Building a superpotential for a harmonic trap with a Gaussian plug, one function at a time

In the continuum in three dimensions, H = −½∇² + V(r) (ħ = 1, unit mass), with V(r) = r²/2 + 5e^(−0.5r²). Bound the lowest level E with ℓ = 0 and with ℓ = 1 by factorizing H. Errors are relative to the kinetic energy.

Bounds are rounded outwards (lower ones down, upper ones up). Errors come from the printed numbers, unless stated otherwise.

For ℓ = 0 and any φ(r), let A = d/dr − 1/r + φ. On reduced radial functions H = ½A†A + L, where L = V + ½(φ′ + 2φ/r − φ²), so E ≥ inf L (Barta), as A†A ≥ 0. If the solution of Au = 0 has a finite norm and energy, it gives the upper bound ⟨L⟩. Maximizing inf L is a convex problem. Of 33 candidate terms, each step adds the one that does best and can be rounded and proved in interval arithmetic, with near ties going to the shorter formula. A few of the others, picked by rank, are compared with it, using unrounded and uncertified optima. The tables give each step's bounds, L at a few radii, and the time to round and prove the lower bound. Errors are measured from the middle of the node count's interval.

1. Alone, r leaves an error of 122%. Using r/√(25 + r²) instead would make it about the same, and using r/(25 + r²) instead would make it 1.1 times as large. With φ = 0.4r, L = 0.6 + 0.42r² + 5e^(−0.5r²) ≥ 2.938, tightest at r ≈ 1.9. Here u = r exp(−0.2r²).
2. Adding r e^(−0.25r²) removes 81% of the error. That gain would be 77% as large with r/(1 + r²), under 1% with e^(−r) and under 1% with a constant. With φ = 0.88r − 1.2r e^(−0.25r²), L = 1.32 + 0.1128r² − 1.8e^(−0.25r²) + 1.356r²e^(−0.25r²) + 5e^(−0.5r²) − 0.72r²e^(−0.5r²) ≥ 3.362, tightest at r ≈ 1.7. Here u = r exp(−0.44r² − 2.4e^(−0.25r²)).
3. Adding r e^(−r²) removes 80% of the error. That gain would be 73% as large with r/(1 + r²), under 1% with e^(−r) and under 1% with a constant. With φ = 0.874r − 1.22r e^(−0.25r²) − 0.69r e^(−r²), L = 1.311 + 0.118062r² − 1.83e^(−0.25r²) + 1.37128r²e^(−0.25r²) + 5e^(−0.5r²) − 0.7442r²e^(−0.5r²) − 1.035e^(−r²) + 1.29306r²e^(−r²) − 0.8418r²e^(−1.25r²) − 0.23805r²e^(−2r²) ≥ 3.441, tightest at r ≈ 0.31, 1.7 and 3.4.
4. Adding r/(25 + r²) removes 71% of the error. That gain would be 99% as large with r/√(25 + r²). With φ = 0.3r − 1.51r e^(−0.25r²) − 0.595r e^(−r²) + 19.81r/(25 + r²), φ′ = 0.3 + 0.755(r² − 2)e^(−0.25r²) + 0.595(2r² − 1)e^(−r²) − 19.81(5 + r)(r − 5)/(25 + r²)² and L ≥ 3.4553, tightest at r ≈ 0.67, 1.7 and 2.6.
5. Adding r/(4 + r²) removes 67% of the error. That gain would be 93% as large with r/√(4 + r²). With φ = 0.35r + 0.3r e^(−0.25r²) − 0.19r e^(−r²) + 46.72r/(25 + r²) − 13.1858r/(4 + r²), φ′ = 0.35 + 0.15(2 − r²)e^(−0.25r²) + 0.19(2r² − 1)e^(−r²) − 46.72(5 + r)(r − 5)/(25 + r²)² + 13.1858(2 + r)(r − 2)/(4 + r²)² and L ≥ 3.4592, tightest at r ≈ 1.0, 1.9 and 2.8.

A validated node count gives 3.4611200 < E < 3.4611201, with a kinetic energy near 0.430.
step | lower | error | upper | error | L(0.5) | L(1.2) | L(1.8) | L(2.4) | L(3) | time
1 | 2.938 | 122% | 3.657 | 46% | 5.117 | 3.639 | 2.950 | 3.300 | 4.436 | 10 ms
2 | 3.362 | 23% | 3.472 | 2.5% | 4.229 | 3.518 | 3.367 | 3.442 | 3.415 | 40 ms
3 | 3.441 | 4.7% | 3.461166 | 0.011% | 3.447 | 3.470 | 3.443 | 3.485 | 3.464 | 0.1 s
4 | 3.4553 | 1.4% | 3.46134 | 0.051% | 3.4587 | 3.4622 | 3.4562 | 3.4591 | 3.4902 | 0.2 s
5 | 3.4592 | 0.45% | 3.461132 | 0.0028% | 3.4947 | 3.4601 | 3.4596 | 3.4603 | 3.4615 | 0.3 s

Refitting without one term multiplies the final unrounded error by 4.1 (r), 1.1 (r e^(−0.25r²)), 1.8 (r e^(−r²)), 5.6 (r/(25 + r²)) and 3.1 (r/(4 + r²)). At step 5 the dual optimum (uncertified), the lowest-energy distribution that these terms can't rule out, puts probabilities 0.260, 0.595 and 0.145 at r ≈ 1.06, 1.90 and 2.79. Its ⟨r⟩ ≈ 1.81 and ⟨V⟩ ≈ 3.03 compare with the true 1.81 and 3.03.

For ℓ = 1, L = V + ½(φ′ + 4φ/r − φ²).

1. Alone, r leaves an error of 48%. Using r/√(25 + r²) instead would make it 1.1 times as large, and using r/(25 + r²) instead would make it 1.2 times as large. With φ = 0.6r, L = 1.5 + 0.32r² + 5e^(−0.5r²) ≥ 3.455, tightest at r ≈ 2.0. Here u = r² exp(−0.3r²).
2. Adding r e^(−0.25r²) removes 86% of the error. That gain would be 64% as large with r/(1 + r²). With φ = 0.917r − 0.96r e^(−0.25r²), L = 2.2925 + 0.0795555r² − 2.4e^(−0.25r²) + 1.12032r²e^(−0.25r²) + 5e^(−0.5r²) − 0.4608r²e^(−0.5r²) ≥ 3.791, tightest at r ≈ 1.8 and 3.5. Here u = r² exp(−0.4585r² − 1.92e^(−0.25r²)).
3. Adding r e^(−r²) removes 61% of the error. That gain would be 86% as large with r/(25 + r²). With φ = 0.913r − 0.96r e^(−0.25r²) − 0.42r e^(−r²), L = 2.2825 + 0.0832155r² − 2.4e^(−0.25r²) + 1.11648r²e^(−0.25r²) + 5e^(−0.5r²) − 0.4608r²e^(−0.5r²) − 1.05e^(−r²) + 0.80346r²e^(−r²) − 0.4032r²e^(−1.25r²) − 0.0882r²e^(−2r²) ≥ 3.825, tightest at r ≈ 1.8 and 3.4.

A validated node count gives 3.8468879 < E < 3.8468880, with a kinetic energy near 0.813.
step | lower | error | upper | error | L(0.7) | L(1.4) | L(2) | L(2.5) | L(3) | time
1 | 3.455 | 48% | 3.933 | 11% | 5.570 | 4.004 | 3.457 | 3.720 | 4.436 | 8 ms
2 | 3.791 | 6.9% | 3.8494 | 0.31% | 4.431 | 3.861 | 3.804 | 3.847 | 3.828 | 40 ms
3 | 3.825 | 2.7% | 3.846951 | 0.0078% | 3.895 | 3.856 | 3.831 | 3.862 | 3.848 | 0.1 s

These factorizations alone put the excitation energy between 0.363 and 0.388.